A lower bound worked in full for thionitrous acid (HSNO) with S–H at 2 Å, (4e, 4o)

The model geometry is planar Cs, with these bond lengths in Å: N–S 1.87; N–O 1.16; S–H 1.35. Angles: O–N–S 116°, H–S–N 90°. Dihedral: H–S–N–O 180°. From there S–H is set to 2 Å, the pieces moving rigidly. H is the Coulomb Hamiltonian of 4 electrons in the 4 natural orbitals of a ¹A′ CASSCF/cc-pVDZ solution, with 14 inner orbitals (12 a′, 2 a″) kept full.

Orbitals (Cs labels; main atomic weights):
1 (a″): π(N–O); O 2p 58%, N 2p 40%
2 (a′): σ(S–H); S 3p 55%, H 1s 44%
3 (a′): σ*(S–H); H 1s 54%, S 3p 44%
4 (a″): π*(N–O); N 2p 56%, O 2p 41%

With E_pq = Σ_σ a†_pσ a_qσ, and leaving out the constant energy of the nuclei and inner orbitals, H = Σ h_pq E_pq + ½ Σ (pq|rs)(E_pq E_rs − δ_qr E_ps). The integrals below, rounded to whole millihartrees (mEh), define this finite model, whose lower bounds say nothing about the continuum. Those not related to them by permutation symmetry are zero.
h₁₁ = −1621, h₂₂ = −1261, h₃₃ = −1030, h₄₄ = −1242, h₁₄ = 20, h₂₃ = −38
(11|11) = 598, (22|22) = 431, (33|33) = 465, (44|44) = 632, (11|22) = 192, (11|33) = 189, (11|44) = 598, (22|33) = 437, (22|44) = 205, (33|44) = 202
(14|14) = 198, (23|23) = 154, (24|24) = 1, (34|34) = 1
(11|14) = −67, (11|23) = 34, (14|22) = 29, (14|23) = 2, (14|33) = 27, (14|44) = −32, (22|23) = −37, (23|33) = −54, (23|44) = 35, (24|34) = 1

Enclose its lowest singlet energy E by a trial state and a certificate short enough to check.

Energy bounds are rounded outwards (lower ones down, upper ones up), and floors on eigenvalues and the certificate's constant are rounded down. Gaps come from the printed energies.

The determinant Φ with occupations |2200⟩ has E₀ = 2h₁₁ + 2h₂₂ + (11|11) + (22|22) + 4(11|22) = −3967. These orthogonal functions have its spin:
E₃₂²Φ/2, with coupling to Φ (23|23) = 154, lies −2h₂₂ + 2h₃₃ − (22|22) + (33|33) − 4(11|22) + 4(11|33) = 484 above it
E₄₁²Φ/2, with coupling to Φ (14|14) = 198, lies −2h₁₁ + 2h₄₄ − (11|11) + (44|44) − 4(11|22) + 4(22|44) − 2(24|24) = 842 above it
E₃₁²E₄₂²Φ/4, with coupling to Φ 0
On Φ and these, H − E₀ has the lower triangle [0; 154, 484; 198, 0, 842; 0, 198, 154, 1326]. The coefficients 1, −0.29, −0.22, 0.07 give E ≤ −3967 − 101.2674/1.1374 ≤ −4056.03. Full CI, which is numerically exact, gives E ≤ −4056.087, so the correlation energy E₀ − E is 89.087 mEh.

On 4 electrons, H is a sum over pairs of K = (h + h′)/3 + v, where h and h′ act on the pair's two electrons and v is their repulsion. A singlet has on average 3 singlet and 3 triplet pairs. Each costs at least K's lowest eigenvalue for its spin (the D condition). The normalized pair 11 has 2×(−1621)/3 + 598 = −482.7, and 12 has (−1621 − 1261)/3 + 192 ± 0. Here are K's blocks, as rounded lower triangles, each with a floor on its eigenvalues that was proved by exact elimination.
Singlet 11, 14, 22, 23, 33, 44: [−482.7; −85.3, −158.3; 0, 0, −409.7; 0, 0, −70.2, −172.7; 0, 0, 154.0, −94.3, −221.7; 198.0, −35.8, 1.0, 1.4, 1.0, −196.0] ≥ −592.3
Singlet 12, 13, 24, 34: [−768.7; 21.3, −694.7; 35.7, 2.0, −628.3; 2.0, 33.7, 23.3, −554.3] ≥ −782.6
Triplet 12, 13, 24, 34: [−768.7; 21.3, −694.7; −35.7, −2.0, −630.3; −2.0, −33.7, 21.3, −556.3] ≥ −782.6
Triplet 14: at least −554.4
Triplet 23: at least −480.7
So E ≥ −3×782.6 − 3×782.6 = −4695.6, a gap of 718% of the correlation energy.

Holes give the Q condition. The full shell has the Fock elements F₁₁ = −1621 + 598 + 2×192 + 2×189 + 2×598 − 198 = 737, F₂₂ = −1261 + 431 + 2×192 + 2×437 − 154 + 2×205 − 1 = 683, F₃₃ = −1030 + 465 + 2×189 + 2×437 − 154 + 2×202 − 1 = 936, F₄₄ = −1242 + 632 + 2×598 − 198 + 2×205 − 1 + 2×202 − 1 = 1200, F₁₄ = 33 and F₂₃ = 8, and the energy tr(h + F) = −1598. Its 4 holes have −F for h and the same repulsion, and form 3 singlet and 3 triplet pairs.
Singlet 11, 14, 22, 23, 33, 44: [106.7; −110.3, 150.3; 0, 0, −24.3; 0, 0, −56.1, 51.3; 0, 0, 154.0, −80.1, −159.0; 198.0, −60.8, 1.0, 1.4, 1.0, −168.0] ≥ −271.7
Singlet 12, 13, 24, 34: [−281.3; 31.3, −368.7; 18.0, 2.0, −421.7; 2.0, 16.0, 33.3, −509.0] ≥ −521.9
Triplet 12, 13, 24, 34: [−281.3; 31.3, −368.7; −18.0, −2.0, −423.7; −2.0, −16.0, 31.3, −511.0] ≥ −522.7
Triplet 14: at least −245.7
Triplet 23: at least −256.7
So E ≥ −1598 − 3×521.9 − 3×522.7 = −4731.8, a gap of 758%.

Subtracting squares first does better. Let γ_pq = ⟨E_pq⟩ and Γ_pq,rs = Σ_στ ⟨a†_pσ a†_qτ a_sτ a_rσ⟩ = Γ_qp,sr = Γ_rs,pq in a real state, so that ⟨H⟩ = Σ h_pq γ_pq + ½ Σ (pr|qs) Γ_pq,rs. ‖B‖² is ⟨B†B⟩ summed over any spin components, and P†_pq = a†_p↑a†_q↓ + a†_q↑a†_p↓ (one term if p = q).
s₁ = ‖P†₁₁ − 0.43P†₁₄ + 0.23P†₄₄‖² = 1.4227 − 1.1849γ₁₁ − 0.2378γ₄₄ + 1.0578γ₁₄ + 0.5Γ₁₁,₁₁ + 0.1849Γ₁₄,₁₄ + 0.1849Γ₁₄,₄₁ + 0.02645Γ₄₄,₄₄ − 0.86Γ₁₁,₁₄ + 0.23Γ₁₁,₄₄ − 0.1978Γ₁₄,₄₄
s₂ = ‖P†₂₂ + 0.29P†₃₃ − 0.24P†₂₃‖² = 1.1993 − 1.0576γ₂₂ − 0.1417γ₃₃ + 0.6192γ₂₃ + 0.5Γ₂₂,₂₂ + 0.0576Γ₂₃,₂₃ + 0.0576Γ₂₃,₃₂ + 0.04205Γ₃₃,₃₃ − 0.48Γ₂₂,₂₃ + 0.29Γ₂₂,₃₃ − 0.1392Γ₂₃,₃₃
s₃ = ‖P†₁₄ + 0.41P†₁₁ + 0.09P†₄₄‖² = 2.1762 − 1.1681γ₁₁ − 1.0081γ₄₄ − γ₁₄ + 0.08405Γ₁₁,₁₁ + Γ₁₄,₁₄ + Γ₁₄,₄₁ + 0.00405Γ₄₄,₄₄ + 0.82Γ₁₁,₁₄ + 0.0369Γ₁₁,₄₄ + 0.18Γ₁₄,₄₄
s₄ = ‖P†₂₃ + 0.22P†₂₂ + 0.07P†₃₃‖² = 2.0533 − 1.0484γ₂₂ − 1.0049γ₃₃ − 0.58γ₂₃ + 0.0242Γ₂₂,₂₂ + Γ₂₃,₂₃ + Γ₂₃,₃₂ + 0.00245Γ₃₃,₃₃ + 0.44Γ₂₂,₂₃ + 0.0154Γ₂₂,₃₃ + 0.14Γ₂₃,₃₃
s₅ = ‖E₁₄ + 0.22E₄₁ + 0.02E₂₃ + 0.02E₃₂‖² = 0.0484γ₁₁ + 0.0004γ₂₂ + 0.0004γ₃₃ + γ₄₄ + 1.0484Γ₁₄,₄₁ + 0.0008Γ₂₃,₃₂ + 0.44Γ₁₁,₄₄ + 0.0488Γ₁₂,₄₃ + 0.0488Γ₁₃,₄₂ + 0.0008Γ₂₂,₃₃

In ⟨H⟩ − 339.6s₁ − 235.6s₂ − 145.6s₃ − 28.8s₄ − 72s₅, these coefficients change:
constant: −1.4227×339.6 − 1.1993×235.6 − 2.1762×145.6 − 2.0533×28.8 ≥ −1141.7
γ₁₁: −1621 + 1.1849×339.6 + 1.1681×145.6 − 0.0484×72 ≈ −1052.02
γ₂₂: −1261 + 1.0576×235.6 + 1.0484×28.8 − 0.0004×72 ≈ −981.66
γ₃₃: −1030 + 0.1417×235.6 + 1.0049×28.8 − 0.0004×72 ≈ −967.7
γ₄₄: −1242 + 0.2378×339.6 + 1.0081×145.6 − 72 ≈ −1086.46
γ₁₄: 40 − 1.0578×339.6 + 145.6 ≈ −173.63
γ₂₃: −76 − 0.6192×235.6 + 0.58×28.8 ≈ −205.18
Γ₁₁,₁₁: 299 − 0.5×339.6 − 0.08405×145.6 ≈ 116.96
Γ₁₄,₁₄: 598 − 0.1849×339.6 − 145.6 ≈ 389.61
Γ₁₄,₄₁: 198 − 0.1849×339.6 − 145.6 − 1.0484×72 ≈ −85.88
Γ₂₂,₂₂: 215.5 − 0.5×235.6 − 0.0242×28.8 ≈ 97
Γ₂₃,₂₃: 437 − 0.0576×235.6 − 28.8 ≈ 394.63
Γ₂₃,₃₂: 154 − 0.0576×235.6 − 28.8 − 0.0008×72 ≈ 111.57
Γ₃₃,₃₃: 232.5 − 0.04205×235.6 − 0.00245×28.8 ≈ 222.52
Γ₄₄,₄₄: 316 − 0.02645×339.6 − 0.00405×145.6 ≈ 306.43
Γ₁₁,₁₄: −134 + 0.86×339.6 − 0.82×145.6 ≈ 38.66
Γ₁₁,₄₄: 198 − 0.23×339.6 − 0.0369×145.6 − 0.44×72 ≈ 82.84
Γ₁₂,₄₃: 4 − 0.0488×72 ≈ 0.49
Γ₁₃,₄₂: 4 − 0.0488×72 ≈ 0.49
Γ₁₄,₄₄: −64 + 0.1978×339.6 − 0.18×145.6 ≈ −23.04
Γ₂₂,₂₃: −74 + 0.48×235.6 − 0.44×28.8 ≈ 26.42
Γ₂₂,₃₃: 154 − 0.29×235.6 − 0.0154×28.8 − 0.0008×72 ≈ 85.17
Γ₂₃,₃₃: −108 + 0.1392×235.6 − 0.14×28.8 ≈ −79.24
Sharing each, unrounded, among its equal moments gives new integrals, and a new K.
Singlet 11, 14, 22, 23, 33, 44: [−467.42; −13.59, −409.10; 0, 0, −460.44; 0, 0, −29.68, −143.59; 0, 0, 85.17, −104.39, −200.09; 82.84, −57.21, 1.00, 1.41, 1.00, −111.45] ≥ −485.95
Singlet 12, 13, 24, 34: [−485.89; −0.20, −484.24; 0.06, 0.24, −483.38; 0.24, −1.94, 1.80, −481.72] ≥ −485.94
Triplet 12, 13, 24, 34: [−485.89; −0.20, −484.24; −0.06, −0.24, −485.38; −0.24, 1.94, −0.20, −483.72] ≥ −485.95
Triplet 14: at least −237.35
Triplet 23: at least −366.74
So E ≥ −1141.7 − 3×485.95 − 3×485.95 = −4057.40, a gap of 1.5%, and with the short trial state −4057.40 ≤ E ≤ −4056.03.

What each square buys, with the weights optimized afresh each time:
square | E ≥ with those up to it | E ≥ with all but it
s₁ | −4403 | −4440
s₂ | −4167.1 | −4231.7
s₃ | −4066.3 | −4166.9
s₄ | −4064.4 | −4066.2
s₅ | −4057.3 | −4064.4

A semidefinite program over all squares of aa, a†a† and a†a (DQG) certifies −4056.093 (a gap of 0.0067%, in 0.03 s). Adding T1 and T2′, the sums of two squares of cubic operators whose three-electron terms cancel, gives −4056.088 (exact but for rounding).